Traces of powers of H for five Pauli strings on four qubits

Each site has a spin ½ with Pauli matrices X, Y, Z, and a string is a product of these. From symmetries and four moments of the spectrum, bound the lowest eigenvalue E₀ of
  (a) H = Z₁Z₂ − Y₂Z₃ + 3X₂X₄ + 3Z₂Z₄ + 2Z₃Z₄
  (b) H = 2Z₁Z₂ + 4Y₂Z₃ − 3X₂X₄ − 3Z₂Z₄ + Z₃Z₄

Bounds are rounded outwards (lower ones down, upper ones up). Percentages come from the rounded numbers as printed.

(a) Let τ be the trace divided by 16, which picks out the constant term. Then τ(H) = 0 and τ(H²) = 1 + 1 + 9 + 9 + 4 = 24. The commuting pairs give
  2(Z₁Z₂)(3Z₂Z₄) = 6Z₁Z₄
  2(Z₁Z₂)(2Z₃Z₄) = 4Z₁Z₂Z₃Z₄
  2(−Y₂Z₃)(2Z₃Z₄) = −4Y₂Z₄
  2(3X₂X₄)(3Z₂Z₄) = −18Y₂Y₄
  2(3Z₂Z₄)(2Z₃Z₄) = 12Z₂Z₃
so H² = 24 + 6Z₁Z₄ + 4Z₁Z₂Z₃Z₄ − 4Y₂Z₄ − 18Y₂Y₄ + 12Z₂Z₃. Pairing equal strings, τ(H³) = 0 and τ(H⁴) = 24² + 6² + 4² + 4² + 18² + 12² = 1112.

By Samuelson's inequality, a value taken by a fraction w of a list is within √(variance·(1/w − 1)) of its mean. With w = 1/16, E₀ ≥ −√(24·15) = −6√10 ≥ −18.9737. But Z₁ and X₁X₂X₃X₄ commute with H and anticommute with each other, so every level is at least double. Then w = 1/8 and E₀ ≥ −2√42 ≥ −12.9615.

The string Y₂Y₃ anticommutes with every term, so −E₀ is a level of equal multiplicity, and E₀² fills at least 1/4 of the spectrum of H². For H², the variance is τ(H⁴) − τ(H²)². Here the mean is 24 and the variance is 1112 − 576 = 536. So E₀² ≤ 24 + √(536·3) = 24 + 2√402, and E₀ ≥ −8.0063.

The best mixed state proportional to (H − b)² has as its energy the lower root of τ(H²)x² − τ(H³)x − τ(H²)². From 24x² − 576 = 0, E₀ ≤ −2√6 ≤ −4.8989. To do better, start from the uniform mixture with Z₁Z₂ = Z₂Z₄ = Z₃Z₄ = −1. With c = cos θ and s = sin θ, U = exp(iθG/2) has U†PU = cP + i·sPG if P anticommutes with G. Apply U in turn for
  G = Z₁Y₂X₄, c₁ = 21/29, s₁ = −20/29
  G = X₂Z₃Z₄, c₂ = 40/41, s₂ = −9/41
Only products of the fixed strings have nonzero means in the starting state, so ⟨Z₁Z₂⟩ = −c₁c₂ = −840/1189, ⟨Y₂Z₃⟩ = −s₂ = 9/41, ⟨X₂X₄⟩ = s₁c₂ = −800/1189, ⟨Z₂Z₄⟩ = −c₂ = −40/41, ⟨Z₃Z₄⟩ = −c₁ = −21/29. This gives ⟨H⟩ = −840/1189 − 9/41 + 3·(−800/1189) + 3·(−40/41) + 2·(−21/29) = −8703/1189 ≤ −7.3195.

Hence −8.0063 ≤ E₀ ≤ −7.3195, a gap of 9.4% of the trial energy's depth below the spectrum's mean (at 0). Numerically (uncertified) E₀ ≈ −7.3349, so the lower bound has 98% of the slack.

(b) Here τ(H²) = 4 + 16 + 9 + 9 + 1 = 39. The commuting pairs give
  2(2Z₁Z₂)(−3Z₂Z₄) = −12Z₁Z₄
  2(2Z₁Z₂)(Z₃Z₄) = 4Z₁Z₂Z₃Z₄
  2(4Y₂Z₃)(Z₃Z₄) = 8Y₂Z₄
  2(−3X₂X₄)(−3Z₂Z₄) = −18Y₂Y₄
  2(−3Z₂Z₄)(Z₃Z₄) = −6Z₂Z₃
so H² = 39 − 12Z₁Z₄ + 4Z₁Z₂Z₃Z₄ + 8Y₂Z₄ − 18Y₂Y₄ − 6Z₂Z₃. Pairing equal strings, τ(H³) = 0 and τ(H⁴) = 39² + 12² + 4² + 8² + 18² + 6² = 2105.

With w = 1/16, E₀ ≥ −√(39·15) = −3√65 ≥ −24.1868. Again every level is at least double. Then w = 1/8 and E₀ ≥ −√273 ≥ −16.5228.

The string Y₂Y₃ anticommutes with every term, so E₀² fills at least 1/4 of the spectrum of H². Here the mean is 39 and the variance is 2105 − 1521 = 584. So E₀² ≤ 39 + √(584·3) = 39 + 2√438, and E₀ ≥ −8.9921.

From 39x² − 1521 = 0, E₀ ≤ −√39 ≤ −6.2449. To do better, take these blocks side by side (unnormalized, with Z = 1 on ↑):
  |↓⟩ on site 1, with ⟨Z₁⟩ = −1
  3|↑↓↑⟩ + i|↓↓↑⟩ + |↓↓↓⟩ on sites 2, 3 and 4, with ⟨Z₂⟩ = 7/11, ⟨X₂X₄⟩ = 6/11, ⟨Y₂Z₃⟩ = −6/11, ⟨Z₂Z₄⟩ = 9/11, ⟨Z₃Z₄⟩ = −9/11
A term's mean is the product of its parts' means in the blocks. This gives ⟨H⟩ = 2·(−1)·(7/11) + 4·(−6/11) − 3·(6/11) − 3·(9/11) − 9/11 = −92/11 ≤ −8.3636.

Hence −8.9921 ≤ E₀ ≤ −8.3636, a gap of 7.5% of the trial energy's depth below the spectrum's mean (at 0). Numerically E₀ ≈ −8.3912, so the lower bound has 96% of the slack.